Stretching zero-point energy of 1-iodopropyne

Consider the 6 bonds of 1-iodopropyne (SMILES CC#CI), leaving out all other motion: 1 is C–I (2.009 Å, a = 1.53 Å⁻¹); 2 is C–C (1.215 Å, a = 1.9 Å⁻¹); 3 is C–C (1.458 Å, a = 1.78 Å⁻¹); 4, 5 and 6 are C–H (1.103 Å, a = 1.95 Å⁻¹). With Δrᵢ a bond's extension and aᵢ its Morse parameter, let xᵢ = aᵢΔrᵢ ∈ ℝ, pᵢ = −i∂/∂xᵢ and yᵢ = 1 − exp(−xᵢ). Wilson's kinetic matrix and B3LYP/def2-SVP force constants, rounded and without couplings under 0.4%, give symmetric matrices g and f. In cm⁻¹, H = p·gp + y·fy, with

p·gp = 3.599p₁² + 10.14p₂² + 8.902p₃² + 68.95(p₄² + p₅² + p₆²) − 8.168p₁p₂ − 9.502p₂p₃ − 3.52(p₃p₄ + p₃p₅ + p₃p₆) − 3.254(p₄p₅ + p₄p₆ + p₅p₆),
y·fy = 36450y₁² + 116300y₂² + 44400y₃² + 34660(y₄² + y₅² + y₆²) + 3163y₁y₂ + 1689y₂y₃ + 1925(y₃y₄ + y₃y₅ + y₃y₆) + 411.8(y₄y₅ + y₄y₆ + y₅y₆).

Bound its lowest eigenvalue E. All claims are about this model, not about experiment.

Bounds, including any figure marked "at least", are rounded outwards (lower ones down, upper ones up); within lower bounds, ε and d·η/2 are rounded up. The percentages below come from the printed numbers.

Uncoupled, each bond would be a Morse oscillator with energy √(gᵢᵢfᵢᵢ) − gᵢᵢ/4, in all 361.293 + 1083.413 + 626.463 + 3·1528.663 = 6657.158. Since |2gᵢⱼpᵢpⱼ| ≤ ε(gᵢᵢpᵢ² + gⱼⱼpⱼ²) for ε = |gᵢⱼ|/√(gᵢᵢgⱼⱼ), and likewise for f, paying for the cross terms leaves the shares (0.323, −0.178, 0.283, 0.88, 0.88, 0.88) of the gᵢᵢ and (0.975, 0.963, 0.913, 0.963, 0.963, 0.963) of the fᵢᵢ. With a share that is negative, this way of separating the bonds gives no useful bound.

Completing a square with any vector field F(x) gives p·gp ≥ div F − F·g⁻¹F. Take F = N(y − η) for a matrix N with diagonal d, so that div F = Σdᵢ(1 − yᵢ), and put η = f⁻¹d/2. What remains is a quadratic form, and

E ≥ tr N − d·η/2 whenever f − Nᵀg⁻¹N ⪰ 0.

For N = diag(88.4, 395.8, 263.7, 1464.7, 1464.7, 1464.7) that matrix has the pivots 30800, 58200, 21600, 2710, 2030, 9.39, and E ≥ 5142 − 46.38. The choice N = √(gf) makes the matrix vanish. Its trace is half the sum of the harmonic frequencies 416.7, 1094.6, 2311.3, 3033.3, 3118.8, 3118.8, which before their rounding is at least 6546.71. It has d = (288.54, 1041.95, 581.41, 1544.94, 1544.94, 1544.94) and η = (0.00377, 0.00439, 0.00504, 0.0219, 0.0219, 0.0219), whose unrounded values give d·η/2 ≤ 55.02.

From above, take the product of exp(−bᵢ(1 − mᵢ)xᵢ + bᵢyᵢ), with b = (100.6, 107.1, 70.62, 22.42, 22.42, 22.42) and means ⟨y⟩ = m = (0.00477, 0.00456, 0.00557, 0.0219, 0.0219, 0.0219). Its energy is 3301.27 (kinetic) + 3301.51 (variances) + 55.90 (m·fm). Ritz's method multiplies it by polynomials in y. Each distance below is to the best opposite bound, 6491.69 or 6492.34, relative to the anharmonic correction 55.02.

method | bound | distance | time
N diagonal | ≥ 5095.62 | 2540% | 30 ms
N on bonds that meet (22 entries) | ≥ 6407.4 | 154% | 20 ms
N full (36 entries) | ≥ 6491.69 | 1.2% | 10 ms
degree 0 (1 function) | ≤ 6658.7 | 304% | 30 ms
degree 2 (28 functions) | ≤ 6519.8 | 51% | 40 ms
degree 4 (210 functions) | ≤ 6498.0 | 11% | 70 ms
degree 6 (924 functions) | ≤ 6493.4 | 3.1% | 80 ms
degree 8 (3003 functions) | ≤ 6492.34 | 1.2% | 200 ms

So 6491.69 ≤ E ≤ 6492.34 for 1-iodopropyne, and the uncoupled value is too high by at least 160.

Forcing some entries of N to zero, and maximizing its trace again, shows what the 5 kinds of pair with the largest |NᵢⱼNⱼᵢ| are worth; the loss is the fall in the lower bound. Couplings are relative to the geometric mean of the diagonal, and the correlation of the y's is the Ritz state's.

pairs | bonds | in g | in f | correlation | loss
(2,3) | C–C, C–C | −0.500 | 0.012 | −0.278 | 420
(1,2) | C–I, C–C | −0.676 | 0.024 | −0.379 | 500
(1,3) | C–I, C–C | 0 | 0 | −0.118 | 81
(4,5) (4,6) (5,6) | C–H, C–H | −0.024 | 0.006 | −0.014 | 83
(3,4) (3,5) (3,6) | C–C, C–H | −0.071 | 0.025 | −0.045 | 48

For other masses, recalculate the full N, and the Ritz value at degree 8 with b and m adapted to the new g. A deuteron on bond 4 makes g₄₄ = 37.17 and 6086.95 ≤ E ≤ 6087.62.

Gaps and ratios use the printed bounds unless stated. Intermediate decimals and uncertified values are each rounded from full precision. The final lower bound is that of the full N, kept to eight decimals.